Raising a 2-RDM bound without knowing the answer: 10 electrons in 8 orbitals of the singlet [N]C#N

The singlet CN₂ (SMILES [N]C#N, with its heavy atoms numbered from the left). It lies along z. Bond lengths in Å: N1–C, C–N3 1.21. We keep 10 electrons in 8 atom-centred combinations of RHF/def2-SVP orbitals, and freeze the other 10. They are 1 = sp(N1), 2 = sp(N3), 3 = py(N1), 4 = py(C), 5 = py(N3), 6 = px(N1), 7 = px(C), 8 = px(N3).

H = Σ h_pq E_pq + ½ Σ (pq|rs)(E_pq E_rs − δ_qr E_ps), where E_pq = a_p†a_q + b_p†b_q, and a and b annihilate up and down electrons. Our bounds are for this finite model, defined by these rounded integrals, with h_pq = h_qp, (pq|rs) = (qp|rs) = (rs|pq) and all others zero. Repulsion integrals under 2 were replaced by their mean field. All energies are in millihartree.
h11 = −3984, h22 = −3984, h33 = −3932, h44 = −3698, h55 = −3932, h66 = −3913, h77 = −3707, h88 = −3913, h12 = −9, h34 = −113, h35 = 13, h45 = −113, h67 = −120, h68 = −25, h78 = −120
(11|11) = 767, (11|22) = 171, (11|33) = 671, (11|44) = 314, (11|55) = 188, (11|66) = 653, (11|77) = 315, (11|88) = 191, (22|22) = 767, (22|33) = 188, (22|44) = 314, (22|55) = 671, (22|66) = 191, (22|77) = 315, (22|88) = 653, (33|33) = 761, (33|44) = 370, (33|55) = 209, (33|66) = 668, (33|77) = 362, (33|88) = 212, (44|44) = 647, (44|55) = 370, (44|66) = 364, (44|77) = 585, (44|88) = 364, (55|55) = 761, (55|66) = 212, (55|77) = 362, (55|88) = 668, (66|66) = 728, (66|77) = 375, (66|88) = 216, (77|77) = 660, (77|88) = 375, (88|88) = 728
(13|13) = 100, (14|14) = 4, (16|16) = 94, (17|17) = 4, (24|24) = 4, (25|25) = 100, (27|27) = 4, (28|28) = 94, (34|34) = 6, (36|36) = 38, (45|45) = 6, (47|47) = 34, (58|58) = 38, (67|67) = 7, (78|78) = 7
(11|34) = −21, (11|35) = 3, (11|45) = −6, (11|67) = −14, (11|68) = 12, (11|78) = −10, (22|34) = −6, (22|35) = 3, (22|45) = −21, (22|67) = −10, (22|68) = 12, (22|78) = −14, (33|34) = −13, (33|35) = 4, (33|45) = −8, (33|67) = −5, (33|68) = 11, (33|78) = −12, (44|12) = 2, (44|34) = −8, (44|45) = −8, (44|67) = −6, (44|68) = −2, (44|78) = −6, (55|34) = −8, (55|35) = 4, (55|45) = −13, (55|67) = −12, (55|68) = 11, (55|78) = −5, (66|34) = −11, (66|35) = 3, (66|45) = −7, (66|67) = −4, (66|68) = 12, (66|78) = −13, (77|12) = 2, (77|34) = −8, (77|45) = −8, (77|67) = −6, (77|68) = −3, (77|78) = −6, (88|34) = −7, (88|35) = 3, (88|45) = −11, (88|67) = −13, (88|68) = 12, (88|78) = −4
(13|14) = −11, (13|23) = 2, (13|25) = 2, (14|24) = 2, (15|25) = 2, (16|17) = −10, (16|18) = 3, (16|26) = 2, (16|28) = 2, (17|27) = 2, (18|28) = 2, (24|25) = −11, (26|28) = 3, (27|28) = −10, (34|67) = 4, (36|47) = 5, (45|78) = 4, (47|58) = 5, (67|78) = −2

We want a good lower bound on the energy E of the lowest singlet, and will compare with a trial state only at the end. The variational 2-RDM (two-electron reduced density matrix) lower bound, or bootstrap, is a semidefinite program. Its unknowns are the one- and two-body moments (expectation values), and it minimizes ⟨H⟩ under conditions that the true state meets. The moments that it finds, the minimizer, need not be those of any state. They can be taken real, and averaged over spin rotations and the changes of orbitals' signs that leave H unchanged. We start with the sum rules ⟨N⟩ = 10, ⟨E_pq N⟩ = 10⟨E_pq⟩ and ⟨S²⟩ = 0, and with ⟨O†O⟩ ≥ 0 for every O that removes two electrons (the P condition), adds two (Q) or moves one (G). At each step we try further conditions, going on to larger ones, up to a limit, if none gains much. We shortlist them by their results, and from that list keep the cheapest that gains at least three quarters as much as the best.

For orbital 1, say, α1 = a1†a1, β1 = b1†b1, α1′ = 1 − α1, n1 = E11, m1 = 2 − n1, q1 = n1 − 1, S1 is its spin, and z1 and s1 project on zero and single occupation. Numbers are computed in floating point unless they are called proved. Proved bounds are rounded outwards. Unproved energies and gains can be off by 1 in their last digit, as we round them so that they add up. Working uses the printed numbers, an expectation value given without working uses the unrounded moments, and a 0 may be a small number rounded.

Step 1. P, Q and G give −23027.130. We show a few of the moments, rounded, in units of 10⁻⁴.
moment | meaning | minimizer
q6 | excess electrons in px(N1) | 1386
q8 | excess electrons in px(N3) | 1386
q3 | excess electrons in py(N1) | −1060
q3q6 | excess electrons in py(N1) times excess electrons in px(N1) | −2257
q5q8 | excess electrons in py(N3) times excess electrons in px(N3) | −2257
q6q7 | excess electrons in px(N1) times excess electrons in px(C) | −2050
S3·S4 | spin correlation of py(N1) and py(C) | −2666
S4·S5 | spin correlation of py(C) and py(N3) | −2666
S6·S7 | spin correlation of px(N1) and px(C) | −2576
E34E76 | electrons from py(C) to py(N1) and from px(N1) to px(C) | 6492
E45E87 | electrons from py(N3) to py(C) and from px(C) to px(N3) | 6492
E76 | an electron from px(N1) to px(C) | 6489

Erdahl's T1 condition is ⟨O†O + OO†⟩ ≥ 0 for any sum O of products of three annihilators. The three-body terms cancel. T2 is like T1, but for products of a creator followed by two annihilators. The negative eigenvalues of the whole T1 matrix, over spin orbitals, add up to −11189 in those units, with most weight on products of the orbitals 678 (11%), 345 (11%), 468 (5%) and 357 (5%). Those of T2 add up to −37152, led by 4†67 (2%), 4†78 (2%), 7†34 (2%) and 7†45 (2%).

To find the numbered tests, we scan thousands of simple inequalities at the minimizer, and pick a few that it breaks, favouring short ones with a large estimated gain.

(1) The spin of sp(N3) can't pair fully with py(N1) and px(N1) at once. They have spin j ≤ 1, and its product with a spin ½ is at least −(j + 1)/2. So S2·(S3 + S6) ≥ −s2.
⟨s2 + S2·S3 + S2·S6⟩ = 9 + (−29) + (−31) = −51, which is impossible.

(2) X = α6 + α7 + α8 − 1 takes integer values, so X(X − 1) ≥ 0.
⟨½X(X − 1)⟩ = ⟨1 − α6 − α7 − α8 + α6α7 + α6α8 + α7α8⟩ = 10000 − 5693 − 4861 − 5693 + 1406 + 3140 + 1406 = −295, which is impossible.

T2′ extends T2 by letting each of its two squares add its own single annihilators, on any of the same orbitals, to O. Braces limit O to some orbitals. Three sets in braces give the orbitals for each of O's three factors. We can ask that a few orbitals have a positive reduced density matrix, with only the electron numbers and spins that the other orbitals can complete. Its higher moments are new unknowns, shared with any other condition on those orbitals. A triangle inequality says that the probabilities of an occupation pattern on three spin orbitals and of its opposite have a nonnegative sum.
A condition's cost is its number of Lagrange multipliers: one for an equation or inequality, and r(r + 1)/2 for each spin block with r rows, which makes 6304 for P, Q and G. Its least eigenvalue is that of its matrix at the current minimizer, in the moments' units, with a row for each distinct product of operators. Its gain is the rise in the bound when we add it and solve again. A density matrix has a row for each allowed state. Higher moments are chosen to make the least eigenvalue as large as possible, even where kept conditions share them.
To search for good orbitals for a type of condition, we estimate the gains of many choices, solve with up to three of the most promising, and list the best. Other candidates may just take the orbitals of a numbered test. In all we solve with 10 conditions, and list 9.
condition | cost | least eigenvalue | gain
(1) alone | 1 | – | 0.272
(2) alone | 1 | – | 5.556
(2) for every choice of orbitals | 56 | – | 6.979
T2′ on {2,3} | 81 | −15 | 0.133
(1) for every choice of orbitals | 168 | – | 0.611
T1 on {3,6}{4,7}{5,8} | 172 | −309 | 11.017
density matrices of {3,4,5} and {6,7,8} | 210 | −19 | 10.282
T2 on {3,4,5}†{6,7}{7,8} | 276 | −284 | 5.840
all triangle inequalities | 1120 | −297 | 7.104
We keep T1 on {3,6}{4,7}{5,8}, and the bound rises to −23016.113.

Step 2. From here on we mostly pick moments that have changed a lot, or that a test below depends on.
moment | meaning | last minimizer | minimizer
S3·S8 | spin correlation of py(N1) and px(N3) | −1382 | −378
S5·S6 | spin correlation of py(N3) and px(N1) | −1382 | −378
S6·S8 | spin correlation of px(N1) and px(N3) | −568 | −849
E53 | an electron from py(N1) to py(N3) | 917 | 2535
E86 | an electron from px(N1) to px(N3) | −1210 | −2876

The negative eigenvalues of T1 add up to −5196, led by 678 (3%), 467 (3%), 478 (3%) and 347 (2%). Those of T2 add up to −33104, led by 3†45 (1%), 5†34 (1%), 1†23 (1%) and 2†15 (1%).

(3) This tests the amplitude for moving an electron from py(N1) to py(N3) with the T2 operators u = b3†a4a5, v = b3†a3a4 and w = b4†a3a5, writing (u,v) for ⟨u†v + vu†⟩.
(u,u) = ⟨β3′α4α5 + β3α4′α5′⟩ = ⟨β3 − β3α4 − β3α5 + α4α5⟩ = 3510 − 2125 − 1742 + 474 = 117
(v,v) = ⟨α3β3′α4 + α3′β3α4′⟩ = ⟨β3 − α3β3 + α3α4 − β3α4⟩ = 3510 − 893 + 474 − 2125 = 966
(w,w) = ⟨α3β4′α5 + α3′β4α5′⟩ = ⟨β4 − α3β4 + α3α5 − β4α5⟩ = 4944 − 2125 + 1024 − 2125 = 1718
(u,v) = ⟨a5†a3β3 − a5†a3α4⟩ = 43 − (−445) = 488
(u,w) = ⟨−a4†b4†b3a3⟩ = −536
(v,w) = ⟨−a5†b3†b4a4⟩ = −1225
For O = 14u − 8v − w, (O,O) = 196(117) + 64(966) + 1718 − 224(488) − 28(−536) + 16(−1225) = −27430, which is impossible.

(4) X = β6 + β7 + β8 − α1′ − 1 takes integer values, so X(X − 1) ≥ 0.
⟨½X(X − 1)⟩ = ⟨1 + 2 α1′ − β6 − β7 − β8 − α1′β6 − α1′β7 − α1′β8 + β6β7 + β6β8 + β7β8⟩ = 10000 + 2(113) − 6702 − 4857 − 6702 − 110 − 65 − 101 + 1972 + 4326 + 1972 = −41, which is impossible.

Doublet or quartet limits O to that spin. Three-positivity is ⟨O†O⟩ ≥ 0 for every O with terms of degree one and three, with the three-body moments as new unknowns.
We solve with 23 conditions, and list 12. From a long list like this one we also drop some at random, but never the best of all.
condition | cost | least eigenvalue | gain
(3) alone | 1 | – | 0.381
(4) alone | 1 | – | 0.180
T2′ on {3,4,5} | 606 | −152 | 1.007
T1 on {3,4,6,7,8} | 875 | −69 | 0.432
density matrix of {1,6,7,8} | 902 | −3.5 | 1.881
density matrix of {3,4,5,7} | 902 | −3.7 | 4.316
three-positivity on {3,4,5} | 1094 | −87 | 1.467
T2′ on {3,5,6,7,8}†{4,6}{4,5,8} | 2603 | −73 | 0.141
T1 on {3,4,5,6,7,8} | 2695 | −142 | 3.283
quartet T2 on {3,4,5,6,7,8} | 4095 | −209 | 8.076
three-positivity on {3,4,5,7} | 5732 | −110 | 3.333
T1 on {2,3,4,5,6,7,8} | 6958 | −152 | 4.448
We keep quartet T2 on {3,4,5,6,7,8}, and the bound rises to −23008.037.

Step 3. The unit is now 10⁻³.
moment | meaning | last minimizer | minimizer
S3·S5 | spin correlation of py(N1) and py(N3) | −108 | −89
S3·S6 | spin correlation of py(N1) and px(N1) | 6 | −5
S6·S8 | spin correlation of px(N1) and px(N3) | −85 | −64
E43 | an electron from py(N1) to py(C) | 643 | 648
E54 | an electron from py(C) to py(N3) | 643 | 648

The negative eigenvalues of T1 add up to −100, led by 345 (5%), 467 (4%), 478 (4%) and 678 (3%). Those of T2 add up to −657, led by 1†12 (2%), 2†12 (2%), 1†17 (1%) and 2†27 (1%).

The stability condition is ⟨[O†, [H, O]]⟩ ≥ 0 for every combination O of the E_pq, which keeps N and S and so can't lower the energy.
We solve with 9 conditions, and list 8.
condition | cost | least eigenvalue | gain
all triangle inequalities | 1120 | −0.45 | 0.075
density matrices of {1,2,7,8} and {3,4,5,7} | 1804 | −0.14 | 2.760
T2 on {6,7,8}†{3,4,5}{6,7,8} | 1863 | −2.2 | 0.105
stability condition | 2080 | – | 0.000
T2′ on {3,4,5,7} | 2928 | −1.3 | 0.236
all of T1 | 15792 | −5.3 | 1.513
T2 on {3,5,6,7,8}†{3,4,5,6,7,8}{3,4,5,6,7,8} | 19140 | −5.3 | 1.542
T2 on {3,4,5,6,7,8} | 27531 | −7.3 | 4.013
We keep T2 on {3,4,5,6,7,8}, and the bound rises to −23004.024.

Step 4. The unit is now 10⁻⁴.
moment | meaning | last minimizer | minimizer
z1 | sp(N1) empty | 102 | 121
S1·S8 | spin correlation of sp(N1) and px(N3) | −12 | −43
S3·S8 | spin correlation of py(N1) and px(N3) | −497 | −255
S5·S6 | spin correlation of py(N3) and px(N1) | −497 | −255
E86 | an electron from px(N1) to px(N3) | −2704 | −3048

The negative eigenvalues of T2 add up to −1721, led by 1†18 (4%), 2†26 (4%), 1†15 (3%) and 2†23 (3%).

(5) The spin of sp(N1) can't pair fully with py(N3) and px(N3) at once. They have spin j ≤ 1. So S1·(S5 + S8) ≥ −s1.
⟨s1 + S1·S5 + S1·S8⟩ = 43 + (−38) + (−43) = −38, which is impossible.

(6) This tests the spins and occupations of sp(N1), sp(N3) and px(N3) with the T2 operators u = b1†a1a8, v = b2†a2a6, w = b1†a1a6 and x = b2†a2a8.
(u,u) = ⟨α1β1′α8 + α1′β1α8′⟩ = ⟨α1′ − α1′β1′ − α1′α8 + β1′α8⟩ = 143 − 121 − 102 + 73 = −7, which is already impossible
(v,v) = ⟨α2β2′α6 + α2′β2α6′⟩ = ⟨α2′ − α2′β2′ − α2′α6 + β2′α6⟩ = 143 − 121 − 102 + 73 = −7, which is already impossible
(w,w) = ⟨α1β1′α6 + α1′β1α6′⟩ = ⟨α1′ − α1′β1′ − α1′α6 + β1′α6⟩ = 143 − 121 − 126 + 134 = 30
(x,x) = ⟨α2β2′α8 + α2′β2α8′⟩ = ⟨α2′ − α2′β2′ − α2′α8 + β2′α8⟩ = 143 − 121 − 126 + 134 = 30
(u,v) = 0
(u,w) = ⟨−a8†a6α1′ + a8†a6β1′⟩ = −(−25) + (−18) = 7
(u,x) = ⟨−a1†b2†b1a2⟩ = 9
(v,w) = ⟨−a1†b2†b1a2⟩ = 9
(v,x) = ⟨−a8†a6α2′ + a8†a6β2′⟩ = −(−25) + (−18) = 7
(w,x) = 0
For O = 2u + 2v − w − x, (O,O) = 4(−7) + 4(−7) + 30 + 30 + 8(0) − 4(7) − 4(9) − 4(9) − 4(7) + 2(0) = −124, which is impossible.

We solve with 9 conditions, and list 8.
condition | cost | least eigenvalue | gain
(6) alone | 1 | – | 0.135
density matrix of {1,5,8} | 105 | −1.2 | 0.161
(5) for every choice of orbitals | 168 | – | 0.361
all triangle inequalities | 1120 | −7.0 | 0.085
T2 on {1,2}†{1,2}{3,4,5,6,7,8} | 1476 | −24 | 0.504
density matrices of {1,2,6,7} and {1,2,7,8} | 1804 | −0.78 | 0.586
T2 on {1,2,6,8} | 2380 | −15 | 0.154
T2′ on {1,3,4,6,7,8} | 30201 | −48 | 3.238
We keep T2′ on {1,3,4,6,7,8}, and the bound rises to −23000.786.

Step 5.
moment | meaning | last minimizer | minimizer
m2 | holes in sp(N3) | 286 | 257
S1·S2 | spin correlation of sp(N1) and sp(N3) | 14 | 13
S1·S8 | spin correlation of sp(N1) and px(N3) | −43 | −6
S6·S7 | spin correlation of px(N1) and px(C) | −2212 | −2130
E54 | an electron from py(C) to py(N3) | 6490 | 6536

The negative eigenvalues of T1 add up to −220, led by 345 (15%), 255 (9%), 133 (7%) and 678 (6%).

(7) The spin of sp(N1) can couple to sp(N3) only while that holds one electron, and S1·S2 is −¾ in a singlet and ¼ in a triplet. So S1·S2 ≤ ¼ s2.
⟨¼ s2 − S1·S2⟩ = ¼(24) − 13 = −7, which is impossible.

(8) W = 2 S2·S3 + S2·S6 vanishes unless sp(N3) has an unpaired electron. If only orbital 3 has one too, W ≥ −3/2, and if only 6 has, W ≥ −¾. If both have, W is ¾ in the quartet and −¾ ± ½√3 in the doublets. So, rounding down, W ≥ −(13/8) s2.
⟨(13/8) s2 + 2 S2·S3 + S2·S6⟩ = (13/8)(24) + 2(−35) + (−25) = −56, which is impossible.

We solve with 9 conditions, and list 8.
condition | cost | least eigenvalue | gain
(8) alone | 1 | – | 0.087
density matrix of {1,2} | 15 | −6.7 | 0.147
(7) for every choice of orbitals | 56 | – | 0.063
(8) for every choice of orbitals | 336 | – | 0.120
density matrices of {1,2,3,5} and {1,2,3,6} | 1804 | −0.73 | 0.479
stability condition | 2080 | – | 0.000
three-positivity on {1,2,3,5} | 5732 | −18 | 0.354
all of T1 | 15792 | −24 | 0.333
We keep the density matrices of {1,2,3,5} and {1,2,3,6}, and the bound rises to −23000.307.

We stop here, as the conditions' gains have become small next to their total so far.

How much is still missing? The bound has risen by 26.823, while the sum of T2's negative eigenvalues, in units of 10⁻⁴, has gone from −37152 to −921. But that sum can't see what T2 itself misses, so a small one doesn't mean a small gap. To know, we need an upper bound.
A configuration lists the number of electrons in each orbital. The upper bound comes from a trial state, here the lowest singlet eigenvector, at −22988.999. Its main configurations, with their weights rounded down, are 22011211 11.2%, 22110112 11.2%, 22020202 7.6%, 22110202 5.7%, 22011202 5.7%, 22020211 5.1%. So the gap was 38.131 and is now 11.308, with 70% of it closed.

These five additions cost 63803. Leaving out each addition in turn would lose 0.297, 0.000, 2.456, 2.817 and 0.479. So quartet T2 on {3,4,5,6,7,8} could now be dropped. For comparison, P, Q and G would leave 21.191 with all of T1 at a cost of 15792, or 3.239 with all of T2′ at a cost of 164856.

For the conditions that we kept, the Lagrange multipliers write H as a constant plus terms with nonnegative expectation values (a sum-of-squares certificate, too long to print). Rounding them and the trial state, checking in exact arithmetic and rounding the result outwards proves −23000.307 ≤ E ≤ −22988.998.
Evaluating the certificate in the trial state shows where the remaining gap is, rounded so as to add up: 0.489 in P, 1.919 in Q, 3.459 in G, 0.253 in T1 on {3,6}{4,7}{5,8}, 0.254 in quartet T2 on {3,4,5,6,7,8}, 3.157 in T2 on {3,4,5,6,7,8}, 1.591 in T2′ on {1,3,4,6,7,8} and 0.186 in the density matrices of {1,2,3,5} and {1,2,3,6}.